Which occupied and virtual blocks of T1 and T2 matter: 8 electrons in 6 orbitals of thiozone with its S1–S2–S3 angle at 80°

Thiozone (S₃, SMILES S=S=S, with its heavy atoms numbered from the left), with its S1–S2–S3 angle set to 80°. It lies in the yz plane. Bond lengths in Å: S1–S2, S2–S3 1.93. We keep 8 electrons in 6 localized RHF/6-31G* orbitals, and freeze the other 40. Filled in the mean field: 1 = σ(S1–S2), 2 = πx(S1–S2), 3 = πx(S2–S3), 4 = p(S1). Empty: 5 = πx*(S1–S2–S3), 6 = σ*(S1–S2).

H = Σ h_pq E_pq + ½ Σ (pq|rs)(E_pq E_rs − δ_qr E_ps), where E_pq = a_p†a_q + b_p†b_q, and a and b annihilate up and down electrons. Our bounds are for this finite model, defined by these rounded integrals, with h_pq = h_qp, (pq|rs) = (qp|rs) = (rs|pq) and all others zero. Repulsion integrals under 3 were replaced by their mean field. All energies are in millihartree.
h11 = −3492, h22 = −2749, h33 = −2306, h44 = −2739, h55 = −2375, h66 = −2560, h14 = −80, h16 = −109, h23 = −159, h25 = −142, h35 = 212
(11|11) = 603, (11|22) = 396, (11|33) = 289, (11|44) = 372, (11|55) = 337, (11|66) = 456, (22|22) = 372, (22|33) = 256, (22|44) = 359, (22|55) = 312, (22|66) = 361, (33|33) = 372, (33|44) = 222, (33|55) = 312, (33|66) = 258, (44|44) = 473, (44|55) = 283, (44|66) = 370, (55|55) = 319, (55|66) = 312, (66|66) = 413
(12|12) = 35, (13|13) = 6, (14|14) = 19, (15|15) = 9, (16|16) = 97, (23|23) = 30, (24|24) = 17, (25|25) = 82, (26|26) = 19, (35|35) = 82, (36|36) = 5, (45|45) = 9, (46|46) = 21, (56|56) = 14
(11|14) = 16, (11|16) = −18, (11|23) = 40, (11|35) = −66, (11|46) = −3, (22|14) = 6, (22|16) = 25, (22|23) = 8, (22|25) = 43, (22|35) = −49, (33|14) = 14, (33|16) = −32, (33|23) = 8, (33|25) = −49, (33|35) = 43, (33|46) = 4, (44|16) = 79, (44|23) = −18, (44|25) = 86, (44|35) = −33, (44|46) = −3, (55|14) = 8, (55|16) = −15, (55|23) = 15, (55|25) = −15, (55|35) = −15, (66|14) = 7, (66|16) = 15, (66|23) = 19, (66|25) = 25, (66|35) = −58, (66|46) = −3
(12|13) = 10, (12|15) = −5, (12|26) = 5, (12|36) = −10, (12|56) = 19, (13|15) = −6, (13|26) = −5, (13|36) = −4, (13|56) = 6, (14|16) = −3, (14|35) = 3, (14|46) = 16, (15|26) = 11, (15|36) = 4, (15|56) = −3, (16|23) = −34, (16|25) = 67, (16|35) = 15, (23|25) = −34, (23|35) = −34, (24|34) = −3, (24|45) = 12, (26|56) = 3, (35|46) = 3, (36|56) = −8

We want the energy E of the lowest singlet to within 0.07, using only some blocks of the three-index conditions. A block takes each factor from one class of the mean field's orbitals: occupied (o), {1,2,3,4}; virtual (v), {5,6}. The variational 2-RDM (two-electron reduced density matrix) lower bound, or bootstrap, is a semidefinite program. Its unknowns are the one- and two-body moments (expectation values), and it minimizes ⟨H⟩ under conditions that the true state meets. The moments that it finds, the minimizer, need not be those of any state. They can be taken real, and averaged over spin rotations and the changes of orbitals' signs that leave H unchanged. We start with the sum rules ⟨N⟩ = 8, ⟨E_pq N⟩ = 8⟨E_pq⟩ and ⟨S²⟩ = 0, and with ⟨O†O⟩ ≥ 0 for every O that removes two electrons (the P condition), adds two (Q) or moves one (G). At each step we try further conditions, shortlist them, and from that list keep the cheapest that meets the target, or else the cheapest that gains at least three quarters as much as the best. A new block can be a matrix of its own, or share one with other blocks, which adds the entries between them. If it joins the last matrix that we kept, we count only the rise in cost.

For orbital 1, say, α1 = a1†a1, β1 = b1†b1, α1′ = 1 − α1, n1 = E11, m1 = 2 − n1, S1 is its spin, and z1 and d1 project on zero and double occupation. A configuration lists the number of electrons in each orbital. The upper bound comes from a trial state, here the lowest singlet eigenvector, at −13454.523. Its main configurations, with their weights rounded down, are 222200 79.8%, 220220 6.0%, 202220 5.6%, 211220 5.5%, 112211 0.81%, 212210 0.68%. Numbers are computed in floating point unless they are called proved. Proved bounds are rounded outwards. Unproved energies and gains can be off by 1 in their last digit, as we round them so that they add up. Working uses the printed numbers, an expectation value given without working uses the unrounded moments, and a 0 may be a small number rounded.

Step 1. P, Q and G give −13456.590, which leaves a gap of 2.067. We show a few of the moments, rounded, in units of 10⁻⁴. We mostly pick ones that differ a lot from the trial state's, or that a test below depends on.
moment | meaning | trial state | minimizer
d6 | σ*(S1–S2) doubly occupied | 51 | 82
m1n6 | holes in σ(S1–S2) times electrons in σ*(S1–S2) | 281 | 335
m4n5 | holes in p(S1) times electrons in πx*(S1–S2–S3) | 12 | 73
n5n6 | electrons in πx*(S1–S2–S3) times electrons in σ*(S1–S2) | 203 | 298
S2·S6 | spin correlation of πx(S1–S2) and σ*(S1–S2) | 19 | 40
E52² | a pair from πx(S1–S2) to πx*(S1–S2–S3) | −4287 | −4472
E21E65 | electrons from σ(S1–S2) to πx(S1–S2) and from πx*(S1–S2–S3) to σ*(S1–S2) | −364 | −494
Against the trial state, the minimizer changes the terms of H that move no electrons by +3.83. Among the others, it saves most on moving a pair from πx(S1–S2) to πx*(S1–S2–S3) (−1.52), then a pair from σ(S1–S2) to σ*(S1–S2) (−1.26), then an electron from πx(S1–S2) to πx*(S1–S2–S3) (−0.66).

To find the numbered tests, we scan thousands of simple three-index inequalities at the minimizer, and pick a few that it breaks, favouring short ones with a large estimated gain.

Erdahl's T2 condition is ⟨O†O + OO†⟩ ≥ 0 for any sum O of products of a creator followed by two annihilators. The three-body terms cancel.
(1) This tests the amplitude for moving an electron from πx(S1–S2) to πx*(S1–S2–S3) with the T2 operators u = E26a1, v = E51a6 and w = E56a1, writing (u,v) for ⟨u†v + vu†⟩.
(u,u) = ⟨m1 − ½ m1m2 − ½ m1n6 + ½ m2n6 − 2 S2·S6⟩ = 7
(v,v) = ⟨n6 + ½ m1n5 − ½ m1n6 − ½ n5n6 − 2 S1·S5⟩ = 0
(w,w) = ⟨n6 + ½ m1n5 − ½ m1n6 − ½ n5n6 − 2 S5·S6⟩ = 146
(u,v) = ⟨−½ E51E12 − ½ E62E56⟩ = 7
(u,w) = ⟨½ E52m1 + E62E56⟩ = −43
(v,w) = ⟨−½ n6 − ¼ m1n5 + ¼ m1n6 + ¼ n5n6 + S1·S5 − S1·S6 + S5·S6⟩ = 41
For O = 2u − 2v + w, (O,O) = 4(7) + 4(0) + 146 − 8(7) + 4(−43) − 4(41) = −218, which is impossible. The trial state gives 270.

(2) This tests the amplitude for moving two electrons from σ(S1–S2) and πx*(S1–S2–S3) to πx(S1–S2) and σ*(S1–S2) with the T2 operators u = b6†a1a6, v = b5†a1a5 and w = b5†a2a6.
(u,u) = ⟨α1α6β6′ + α1′α6′β6⟩ = ⟨½ n6 − d6 + ⅔ S1·S6⟩ = ½(275) − 82 + ⅔(−85) ≈ −1.2, which is already impossible
(v,v) = ⟨α1α5β5′ + α1′α5′β5⟩ = ⟨½ n5 − d5 + ⅔ S1·S5⟩ = ½(3821) − 1811 + ⅔(30) = 119.5
(w,w) = ⟨α2β5′α6 + α2′β5α6′⟩ = ⟨½ n6 + ¼ m2n5 − ¼ m2n6 − ¼ n5n6 + ⅓ S2·S5 + ⅓ S2·S6 + ⅓ S5·S6⟩ = ½(275) + ¼(3828) − ¼(231) − ¼(298) + ⅓(−91) + ⅓(40) + ⅓(−43) ≈ 931
(u,v) = ⟨−a5†b6†b5a6⟩ = ⟨⅔ S5·S6⟩ = ⅔(−43) ≈ −28.7
(u,w) = ⟨−a2†b6†b5a1⟩ = ⟨−⅓ E21E65 − ⅙ E61E25⟩ = −⅓(−494) − ⅙(418) = 95
(v,w) = ⟨a2†a6†a5a1⟩ = ⟨⅙ E21E65 − ⅙ E61E25⟩ = ⅙(−494) − ⅙(418) = −152
For O = 12u + 2v − w, (O,O) = 144(−1.2) + 4(119.5) + 931 + 48(−28.7) − 24(95) − 4(−152) ≈ −1813, which is impossible. The trial state gives 654.

T1 is like T2, but for products of three annihilators.
A condition's cost is its number of Lagrange multipliers: one for an equation or inequality, and r(r + 1)/2 for each spin block with r rows, which makes 2034 for P, Q and G. Its least eigenvalue is that of its matrix at the current minimizer, in the moments' units, with a row for each distinct product of operators. Its gain is the rise in the bound when we add it and solve again.
condition | cost | least eigenvalue | gain
T1 on ooo | 220 | 8018 | 0.000
T1 on oov | 606 | −11 | 0.022
T1 on ovv | 146 | −0.36 | 0.000
T1 on vvv | 3 | 8001 | 0.000
T2 on o†oo | 2380 | −1.2 | 0.002
T2 on o†ov | 2608 | −9.9 | 0.208
T2 on o†vv | 146 | 7976 | 0.000
T2 on v†oo | 606 | 7959 | 0.000
T2 on v†ov | 664 | −12 | 0.142
T2 on v†vv | 39 | 27 | 0.000
We keep T2 on o†ov, and the gap falls to 1.859.

Step 2. The unit is now 10⁻⁵.
moment | meaning | trial state | minimizer
d6 | σ*(S1–S2) doubly occupied | 506 | 779
n5 | electrons in πx*(S1–S2–S3) | 37407 | 38486
m2n5 | holes in πx(S1–S2) times electrons in πx*(S1–S2–S3) | 36467 | 38353
m4n5 | holes in p(S1) times electrons in πx*(S1–S2–S3) | 116 | 733
E52² | a pair from πx(S1–S2) to πx*(S1–S2–S3) | −42872 | −44193

(3) This tests the amplitude for moving an electron from πx(S1–S2) to πx*(S1–S2–S3) with the T2 operators u = b1†a1a2, v = b6†a2a6 and w = b6†a5a6.
(u,u) = ⟨α1β1′α2 + α1′β1α2′⟩ = ⟨½ m1 − z1 + ⅔ S1·S2⟩ = ½(2243) − 427 + ⅔(−467) ≈ 383
(v,v) = ⟨α2α6β6′ + α2′α6′β6⟩ = ⟨½ n6 − d6 + ⅔ S2·S6⟩ = ½(2771) − 779 + ⅔(307) ≈ 811
(w,w) = ⟨α5α6β6′ + α5′α6′β6⟩ = ⟨½ n6 − d6 + ⅔ S5·S6⟩ = ½(2771) − 779 + ⅔(−287) ≈ 415
(u,v) = ⟨a1†b6†b1a6⟩ = ⟨−⅔ S1·S6⟩ = −⅔(−851) ≈ 567
(u,w) = 0
(v,w) = ⟨a5†a2α6 − a5†a2β6⟩ = ⟨−⅙ E52n6 − ⅓ E62E56⟩ = −⅙(−224) − ⅓(−408) ≈ 173
For O = 4u − 3v + w, (O,O) = 16(383) + 9(811) + 415 − 24(567) + 8(0) − 6(173) = −804, which is impossible. The trial state gives 392.

(4) This tests the amplitude for moving an electron from πx(S1–S2) to πx*(S1–S2–S3) with the T2 operators u = E15a2, v = E12a2 and w = E12a5.
(u,u) = ⟨m2 − ½ m1m2 + ½ m1n5 − ½ m2n5 − 2 S1·S5⟩ = 328
(v,v) = ⟨½ m1 + z2 − ½ m1m2⟩ = 6552
(w,w) = ⟨m2 − ½ m1m2 + ½ m1n5 − ½ m2n5 − 2 S1·S2⟩ = 1757
(u,v) = ⟨−½ E52m2 + ½ E51E12⟩ = −1630
(u,w) = ⟨−½ m2 + ¼ m1m2 − ¼ m1n5 + ¼ m2n5 + S1·S2 + S1·S5 − S2·S5⟩ = 247
(v,w) = ⟨−½ E52m2 + ½ E52m1 − ½ E51E12⟩ = −1913
For O = 10u + 3v + 2w, (O,O) = 100(328) + 9(6552) + 4(1757) + 60(−1630) + 40(247) + 12(−1913) = −12080, which is impossible. The trial state gives 36118.

From here on we list a block on its own only if its least eigenvalue is negative, and among the six lowest for single blocks. We try only a few shared matrices: up to five that add a block to the last matrix that we kept and, from step 3, up to two that pair new blocks of the other type, T1 or T2. Where there are more to choose from, we compare their least eigenvalues, and favour low ones. We solve with 14 conditions, and list 6.
condition | cost | least eigenvalue | gain
T2 on v†ov | 664 | −52 | 0.039
T2 on o†ov and o†oo in one matrix | 7244 | −182 | 0.353
T2 on o†ov and o†vv in one matrix | 1298 | −160 | 0.304
T2 on o†ov and v†oo in one matrix | 3038 | −90 | 0.294
T2 on o†ov and v†ov in one matrix | 3224 | −151 | 0.354
T2 on o†ov and v†vv in one matrix | 615 | −99 | 0.093
We keep T2 on o†ov and o†vv in one matrix, and the gap falls to 1.555.

Step 3. The unit is now 10⁻⁴.
moment | meaning | trial state | minimizer
n5 | electrons in πx*(S1–S2–S3) | 3741 | 3840
n6 | electrons in σ*(S1–S2) | 232 | 275
m1n6 | holes in σ(S1–S2) times electrons in σ*(S1–S2) | 281 | 327
E52 | an electron from πx(S1–S2) to πx*(S1–S2–S3) | −915 | −912
E62² | a pair from πx(S1–S2) to σ*(S1–S2) | −393 | −635

(5) This tests the amplitude for moving a pair from πx(S1–S2) to σ*(S1–S2) with the T2 operators u = E26a1, v = E21a1 and w = E62a1.
(u,u) = ⟨m1 − ½ m1m2 − ½ m1n6 + ½ m2n6 − 2 S2·S6⟩ = 29
(v,v) = ⟨½ m2 + z1 − ½ m1m2⟩ = 942
(w,w) = ⟨2 − m1 − m2 − n6 + ½ m1m2 + ½ m1n6 + ½ m2n6 − 2 S2·S6⟩ = 17840
(u,v) = ⟨−½ E61m1 + ½ E62E21⟩ = 138
(u,w) = ⟨E62²⟩ = −635
(v,w) = ⟨½ E12E62⟩ = 8
For O = 20u − 3v + w, (O,O) = 400(29) + 9(942) + 17840 − 120(138) + 40(−635) − 6(8) = −4090, which is impossible. The trial state gives 10742.

(6) This tests the amplitude for moving a pair from πx(S1–S2) to σ*(S1–S2) with the T2 operators u = b2†a1a6, v = b5†a1a6 and w = b6†a1a2.
(u,u) = ⟨α1β2′α6 + α1′β2α6′⟩ = ⟨½ m1 − ¼ m1m2 − ¼ m1n6 + ¼ m2n6 + ⅓ S1·S2 + ⅓ S1·S6 + ⅓ S2·S6⟩ = 7
(v,v) = ⟨α1β5′α6 + α1′β5α6′⟩ = ⟨½ n6 + ¼ m1n5 − ¼ m1n6 − ¼ n5n6 + ⅓ S1·S5 + ⅓ S1·S6 + ⅓ S5·S6⟩ = 11
(w,w) = ⟨α1α2β6′ + α1′α2′β6⟩ = ⟨1 − ½ m1 − ½ m2 − ½ n6 + ¼ m1m2 + ¼ m1n6 + ¼ m2n6 + ⅓ S1·S2 + ⅓ S1·S6 + ⅓ S2·S6⟩ = 8912
(u,v) = ⟨b5†b2α1′ − b5†b2α6⟩ = ⟨⅓ E52m1 − ⅓ E52n6 − ⅙ E51E12 − ⅙ E62E56⟩ = 6
(u,w) = ⟨−a6†b6†b2a2⟩ = ⟨−½ E62²⟩ = 318
(v,w) = ⟨−a6†b6†b5a2⟩ = ⟨−½ E62E65⟩ = −45
For O = 20u − 9v − w, (O,O) = 400(7) + 81(11) + 8912 − 360(6) − 40(318) + 18(−45) = −3087, which is impossible. The trial state gives 3956.

We solve with 14 conditions, and list 7.
condition | cost | least eigenvalue | gain
T2 on v†ov | 664 | −5.2 | 0.033
T2 on o†ov, o†vv and o†oo in one matrix | 8364 | −15 | 0.293
T2 on o†ov, o†vv and v†oo in one matrix | 3598 | −9.8 | 0.300
T2 on o†ov, o†vv and v†ov in one matrix | 3800 | −20 | 0.453
T2 on o†ov, o†vv and v†vv in one matrix | 751 | −11 | 0.082
T1 on ooo and ovv in one matrix | 702 | −13 | 0.130
T1 on oov and ovv in one matrix | 1312 | −11 | 0.041
We keep T2 on o†ov, o†vv and v†ov in one matrix, and the gap falls to 1.102.

Step 4.
moment | meaning | trial state | minimizer
m4 | holes in p(S1) | 21 | 48
n6 | electrons in σ*(S1–S2) | 232 | 267
m4n5 | holes in p(S1) times electrons in πx*(S1–S2–S3) | 12 | 60
E32 | an electron from πx(S1–S2) to πx(S2–S3) | 1578 | 1604
E51E62 | electrons from σ(S1–S2) to πx*(S1–S2–S3) and from πx(S1–S2) to σ*(S1–S2) | 231 | 105
Against the trial state, the minimizer changes the terms of H that move no electrons by +2.45. Among the others, it saves most on moving two electrons from σ(S1–S2) and πx(S1–S2) to πx*(S1–S2–S3) and σ*(S1–S2) (−0.73), then an electron from πx(S1–S2) to πx(S2–S3) (−0.51), then a pair from πx(S1–S2) to πx*(S1–S2–S3) (−0.48).

We solve with 12 conditions, and list 5.
condition | cost | least eigenvalue | gain
T2 on o†ov, o†vv, v†ov and o†oo in one matrix | 10796 | −17 | 0.714
T2 on o†ov, o†vv, v†ov and v†oo in one matrix | 4814 | −12 | 0.421
T2 on o†ov, o†vv, v†ov and v†vv in one matrix | 1039 | −7.1 | 0.083
T1 on ooo and ovv in one matrix | 702 | −12 | 0.151
T1 on oov and ovv in one matrix | 1312 | 3.2 | 0.000
The last addition has cut the gain of T1 on oov and ovv in one matrix from 0.041 to 0.000. We keep T2 on o†ov, o†vv, v†ov and o†oo in one matrix, and the gap falls to 0.388.

Step 5.
moment | meaning | trial state | minimizer
m4 | holes in p(S1) | 21 | 40
m4n5 | holes in p(S1) times electrons in πx*(S1–S2–S3) | 12 | 38
S4·S5 | spin correlation of p(S1) and πx*(S1–S2–S3) | 0 | −5
E52 | an electron from πx(S1–S2) to πx*(S1–S2–S3) | −915 | −916
E64² | a pair from p(S1) to σ*(S1–S2) | −549 | −673

We solve with 10 conditions, and list 4.
condition | cost | least eigenvalue | gain
T2 on o†ov, o†vv, v†ov, o†oo and v†oo in one matrix | 7150 | −7.9 | 0.229
T2 on o†ov, o†vv, v†ov, o†oo and v†vv in one matrix | 1599 | −2.8 | 0.127
T1 on ooo and ovv in one matrix | 702 | −2.1 | 0.018
T1 on oov and ovv in one matrix | 1312 | 2.4 | 0.000
We keep T2 on o†ov, o†vv, v†ov, o†oo and v†oo in one matrix, and the gap falls to 0.159.

Step 6. The unit is now 10⁻⁵.
moment | meaning | trial state | minimizer
m4 | holes in p(S1) | 212 | 282
m4n5 | holes in p(S1) times electrons in πx*(S1–S2–S3) | 116 | 201
S4·S5 | spin correlation of p(S1) and πx*(S1–S2–S3) | 0 | −22
E52 | an electron from πx(S1–S2) to πx*(S1–S2–S3) | −9151 | −9126
E61² | a pair from σ(S1–S2) to σ*(S1–S2) | −12125 | −12268

We solve with 8 conditions, and list 3.
condition | cost | least eigenvalue | gain
T2 on o†ov, o†vv, v†ov, o†oo, v†oo and v†vv in one matrix | 1879 | −25 | 0.093
T1 on ooo and ovv in one matrix | 702 | −12 | 0.007
T1 on oov and ovv in one matrix | 1312 | 12 | 0.000
We keep T2 on o†ov, o†vv, v†ov, o†oo, v†oo and v†vv in one matrix, and the gap falls to 0.066.

T2′ extends T2 by letting each of its two squares add its own single annihilators, on any of the same orbitals, to O.
These six additions cost 27531, and meet the target. For comparison, P, Q and G would leave 1.555 with all of T1 at a cost of 2695, or 0.066 with all of T2′ at a cost of 30201.

For the conditions that we kept, the Lagrange multipliers write H as a constant plus terms with nonnegative expectation values (a sum-of-squares certificate, too long to print). Rounding them and the trial state, checking in exact arithmetic and rounding the result outwards proves −13454.590 ≤ E ≤ −13454.523.
Evaluating the certificate in the trial state shows where the remaining gap is, rounded so as to add up: 0.007 in Q, 0.026 in G and 0.033 in T2 on o†ov, o†vv, v†ov, o†oo, v†oo and v†vv in one matrix. The other condition has under 0.001.